Seven quantum particles joined as a network of 12 bonds: bounds from springs

Seven distinguishable particles of mass 1 move in the three-dimensional continuum at zero total momentum. They are bonded along 13, 17, 25, 26, 27, 34, 36, 45, 46, 47, 56, 57, and H = Σpᵢ²/2mᵢ + Σ_bonds v(r), with ħ = 1. Bound the ground-state energy E for v = −1/r and v = r.

Bounds are rounded outwards (lower ones down, upper ones up), and the constants in their formulas in the safe direction. Percentages come from the printed numbers.

If the kinetic energy is at least Σap², with each p conjugate to its bond, then E is at least the sum of the lowest levels e(a) of ap² + v. The naive split divides each particle's 1/2m equally among its bonds. Any springs kr²/2 on the bonds give a split that wastes nothing: if their ground state has ⟨r²⟩ = (3/2)D on a bond, then a = kD²/2 and p = Σₗ⟨rₗ·r⟩pₗ/⟨r²⟩ (optimized Hall–Post). In the tables D, a and e are rounded down in turn, and sums count each bond of a row. For k = 1 the normal modes' z = ω² solve (z² − 8z + 14)(z⁴ − 16z³ + 91z² − 214z + 169) = 0, and are 1.62, 2.59, 3.71, 4.75, 5.41, 5.92, so Σω = ΣD ≈ 11.75.
bonds | naive a | D | a
13 | 1/4 + 1/6 = 5/12 | 1.130192 | 0.638666
17 | 1/4 + 1/8 = 3/8 | 1.106454 | 0.612120
25 | 1/6 + 1/8 = 7/24 | 0.957988 | 0.458870
26 | 1/6 + 1/8 = 7/24 | 0.983319 | 0.483458
27 | 1/6 + 1/8 = 7/24 | 0.984250 | 0.484374
34 | 1/6 + 1/8 = 7/24 | 0.989490 | 0.489545
36 | 1/6 + 1/8 = 7/24 | 0.999570 | 0.499570
45 | 1/8 + 1/8 = 1/4 | 0.917469 | 0.420874
46 | 1/8 + 1/8 = 1/4 | 0.910347 | 0.414365
47 | 1/8 + 1/8 = 1/4 | 0.934199 | 0.436363
56 | 1/8 + 1/8 = 1/4 | 0.914109 | 0.417797
57 | 1/8 + 1/8 = 1/4 | 0.918948 | 0.422232

For v = −1/r, scaling gives e(a) = −0.25/a. The best springs obey k ∝ 1/D^(3/2), solved by iteration (0.06 s) and rounded.
bond | naive e | e at k = 1 | tuned k | D | a | e
13 | −0.6000 | −0.3915 | 0.47 | 1.5602 | 0.5720 | −0.4371
17 | −0.6667 | −0.4085 | 0.5 | 1.4922 | 0.5566 | −0.4492
25 | −0.8572 | −0.5449 | 0.89 | 1.0156 | 0.4589 | −0.5448
26 | −0.8572 | −0.5172 | 0.83 | 1.0632 | 0.4691 | −0.5330
27 | −0.8572 | −0.5162 | 0.81 | 1.0791 | 0.4716 | −0.5302
34 | −0.8572 | −0.5107 | 0.74 | 1.1459 | 0.4858 | −0.5147
36 | −0.8572 | −0.5005 | 0.73 | 1.1580 | 0.4894 | −0.5109
45 | −1.0000 | −0.5941 | 1 | 0.9401 | 0.4418 | −0.5659
46 | −1.0000 | −0.6034 | 0.98 | 0.9528 | 0.4448 | −0.5621
47 | −1.0000 | −0.5730 | 0.91 | 1.0020 | 0.4568 | −0.5473
56 | −1.0000 | −0.5984 | 0.99 | 0.9456 | 0.4426 | −0.5649
57 | −1.0000 | −0.5921 | 0.96 | 0.9680 | 0.4497 | −0.5560
Summing over bonds gives E ≥ −10.5527 (naive), −6.3505 (k = 1) and −6.3161 (tuned k). Parabolas α + 0.127 kr²/2 that touch v lie above it, so envelope theory gives Σα + (3/2)Σω ≤ −8.4109 + 15.7272 × √0.127, and E ≤ −2.8061. A Gaussian with variances sD has ⟨H⟩ ≤ 3.9318/s − 9.1810/√s, so E ≤ −5.3595 at s = 0.734. Write it as exp(−ρ²/4s). Any function of this hyperradius ρ sees at most −0.87374∇² − 37.301/ρ in 18 dimensions, the operator that reproduces those terms, so E ≤ −5.5101.
Thus −6.3161 ≤ E ≤ −5.5101. Relative to the best upper bound, the three splits fall short by 92%, 15% and 15%, and the envelope misses by 49%. Tuning the springs closes 4% of the gap left at k = 1.

For v = r, scaling gives e(a) ≥ 2.3381 a^(1/3). The best springs obey k ∝ 1/√D, solved by iteration (0.06 s) and rounded.
bond | naive e | e at k = 1 | tuned k | D | a | e
13 | 1.746 | 2.01351 | 0.88 | 1.193924 | 0.627199 | 2.00138
17 | 1.686 | 1.98521 | 0.89 | 1.163819 | 0.602741 | 1.97502
25 | 1.550 | 1.80340 | 0.97 | 0.970928 | 0.457210 | 1.80122
26 | 1.550 | 1.83505 | 0.96 | 0.999793 | 0.479801 | 1.83041
27 | 1.550 | 1.83621 | 0.96 | 1.002976 | 0.482861 | 1.83430
34 | 1.550 | 1.84272 | 0.95 | 1.014420 | 0.488797 | 1.84178
36 | 1.550 | 1.85521 | 0.95 | 1.024482 | 0.498542 | 1.85394
45 | 1.472 | 1.75218 | 1 | 0.921944 | 0.424990 | 1.75788
46 | 1.472 | 1.74310 | 1 | 0.917503 | 0.420905 | 1.75222
47 | 1.472 | 1.77342 | 0.98 | 0.947450 | 0.439854 | 1.77813
56 | 1.472 | 1.74790 | 1 | 0.920156 | 0.423343 | 1.75560
57 | 1.472 | 1.75406 | 0.99 | 0.929062 | 0.427262 | 1.76100
Summing over bonds gives E ≥ 18.542 (naive), 21.94197 (k = 1) and 21.94288 (tuned k). Parabolas α + 0.807 kr²/2 that touch v lie above it, so envelope theory gives Σα + (3/2)Σω ≤ 7.751 + 17.244 × √0.807, and E ≤ 23.242. A Gaussian with variances sD has ⟨H⟩ ≤ 4.3110/s + 19.137 √s, so E ≤ 22.007 at s = 0.588. Functions of its hyperradius see at most −0.95800∇² + 4.5737 ρ in 18 dimensions, so E ≤ 21.993.
Thus 21.94288 ≤ E ≤ 21.993. Relative to the best upper bound, the three splits fall short by 16%, 0.23% and 0.23%, and the envelope misses by 5.7%. Tuning the springs closes 2% of the gap left at k = 1.